A waveguide of width 4 with three bulges

x | 0 | 1 | 7 | 10 | 13 | 19 | 21 | 24 | 25 | 28
ceiling | 4 | 4 | 1 | 5 | 4 | 6 | 3 | 2 | 3 | −1
floor | 0 | −1 | −2 | −1 | −2 | −2 | −3 | −5 | −4 | −5

Two hard walls run straight between these heights, and level beyond them. Bound the eigenvalues λₙ of −∇² below the continuum.

Bounds are rounded outwards (lower ones down, upper ones up), and all levels with the potential V are rounded down. Gaps and percentages come from the printed numbers.

The continuum's edge is π²/16 = 0.6168503. A cross-section of width w costs at least V = π²/w², so the lowest level of −f″ + Vf is a lower bound. Trial states f(x) times the local transverse ground state instead see W = V + (π²(a² + ab + b²)/3 + (a − b)²/4)/w², where a and b are the floor's and ceiling's slopes. So every level of −f″ + Wf is an upper bound (Born–Huang).

x | w | a, b | Ww²
0 to 1 | 4 to 5 | −1, 0 | 4π²/3 + 1/4 = 13.41
1 to 7 | 5 to 3 | −1/6, −1/2 | 121π²/108 + 1/36 = 11.09
7 to 10 | 3 to 6 | 1/3, 4/3 | 16π²/9 + 1/4 = 17.80
10 to 13 | 6 | −1/3, −1/3 | 10π²/9 = 10.97
13 to 19 | 6 to 8 | 0, 1/3 | 28π²/27 + 1/36 = 10.26
19 to 21 | 8 to 6 | −1/2, −3/2 | 25π²/12 + 1/4 = 20.81
21 to 24 | 6 to 7 | −2/3, −1/3 | 34π²/27 + 1/36 = 12.46
24 to 25 | 7 | 1, 1 | 2π² = 19.74
25 to 28 | 7 to 4 | −1/3, −4/3 | 16π²/9 + 1/4 = 17.80

At the energy edge − κ², the solution that decays on the left starts with f′/f = κ. By Sturm, a level lies lower exactly if f has a node or ends with f′/f < −κ. In unit steps, integrate with each step's least V at κ = 0.64, and with its largest W at κ = 0.56. The integration carries unrounded values.

to x | w there | least V | f′/f | largest W | f′/f
1 | 5 | 0.395 | 0.510 | 0.838 | 0.688
2 | 14/3 | 0.395 | 0.464 | 0.509 | 0.536
3 | 13/3 | 0.453 | 0.484 | 0.590 | 0.536
4 | 4 | 0.526 | 0.537 | 0.693 | 0.597
5 | 11/3 | 0.617 | 0.610 | 0.825 | 0.691
6 | 10/3 | 0.734 | 0.697 | 0.998 | 0.804
7 | 3 | 0.888 | 0.799 | 1.232 | 0.939
8 | 4 | 0.617 | 0.681 | 1.977 | 1.263
9 | 5 | 0.395 | 0.522 | 1.112 | 0.951
10 | 6 | 0.274 | 0.389 | 0.712 | 0.713
11 | 6 | 0.274 | 0.329 | 0.305 | 0.417
12 | 6 | 0.274 | 0.299 | 0.305 | 0.295
13 | 6 | 0.274 | 0.282 | 0.305 | 0.229
14 | 19/3 | 0.246 | 0.250 | 0.285 | 0.171
15 | 20/3 | 0.222 | 0.212 | 0.256 | 0.105
16 | 7 | 0.201 | 0.170 | 0.231 | 0.028
17 | 22/3 | 0.184 | 0.125 | 0.209 | −0.067
18 | 23/3 | 0.168 | 0.075 | 0.191 | −0.198
19 | 8 | 0.154 | 0.020 | 0.175 | −0.419
20 | 7 | 0.154 | −0.033 | 0.425 | −0.506
21 | 6 | 0.201 | −0.041 | 0.578 | −0.472
22 | 19/3 | 0.246 | −0.002 | 0.346 | −0.806
23 | 20/3 | 0.222 | 0.012 | 0.311 | −4.1
24 | 7 | 0.201 | 0.006 | 0.280 | node
25 | 7 | 0.201 | 0.001 | 0.403 | –
26 | 6 | 0.201 | −0.005 | 0.494 | –
27 | 5 | 0.274 | 0.061 | 0.712 | –
28 | 4 | 0.395 | 0.224 | 1.112 | –

The first ends above −0.64 with no node, so no level is below 0.2072. The second has a node, so λ₁ ≤ 0.3033. These and finer steps give these levels, where with V only the first is a bound:

step | levels with V | with W
1 | 0.2202, 0.3110, 0.4024, 0.5311, 0.5596 | 0.2997, 0.4481, 0.5441
1/4 | 0.2301, 0.3222, 0.4173, 0.5564, 0.5826 | 0.2878, 0.4285, 0.5249
1/32 | 0.2331, 0.3258, 0.4220, 0.5640, 0.5898 | 0.2845, 0.4232, 0.5199

Cutting off a lead 1.5 widths down with a Robin wall of coefficient κ leaves a tail that costs at least its threshold minus κ². So λₙ is at least the smaller of that and the cut region's n-th level, which finite elements bound by Lehmann–Goerisch. The same functions, with tails that decay at the rate κ, give upper bounds. Binding is the edge minus the upper bound.

n | κ | lower | upper | binding/edge | gap/binding
1 | 0.592 | 0.266210 | 0.266211 | 56.8% | 0.00029%
2 | 0.4992 | 0.367513 | 0.367516 | 40.4% | 0.0012%
3 | 0.3897 | 0.464945 | 0.464948 | 24.6% | 0.0020%

Neumann cuts at x = −2 and 30 leave level 4 at or above 0.6185, so exactly three levels lie below the edge. Of the binding energies of the first three, in steps of 1/32, V gives 109%, 117% and 128%, and W gives 95%, 78% and 64%. The stepped V also has two spurious levels.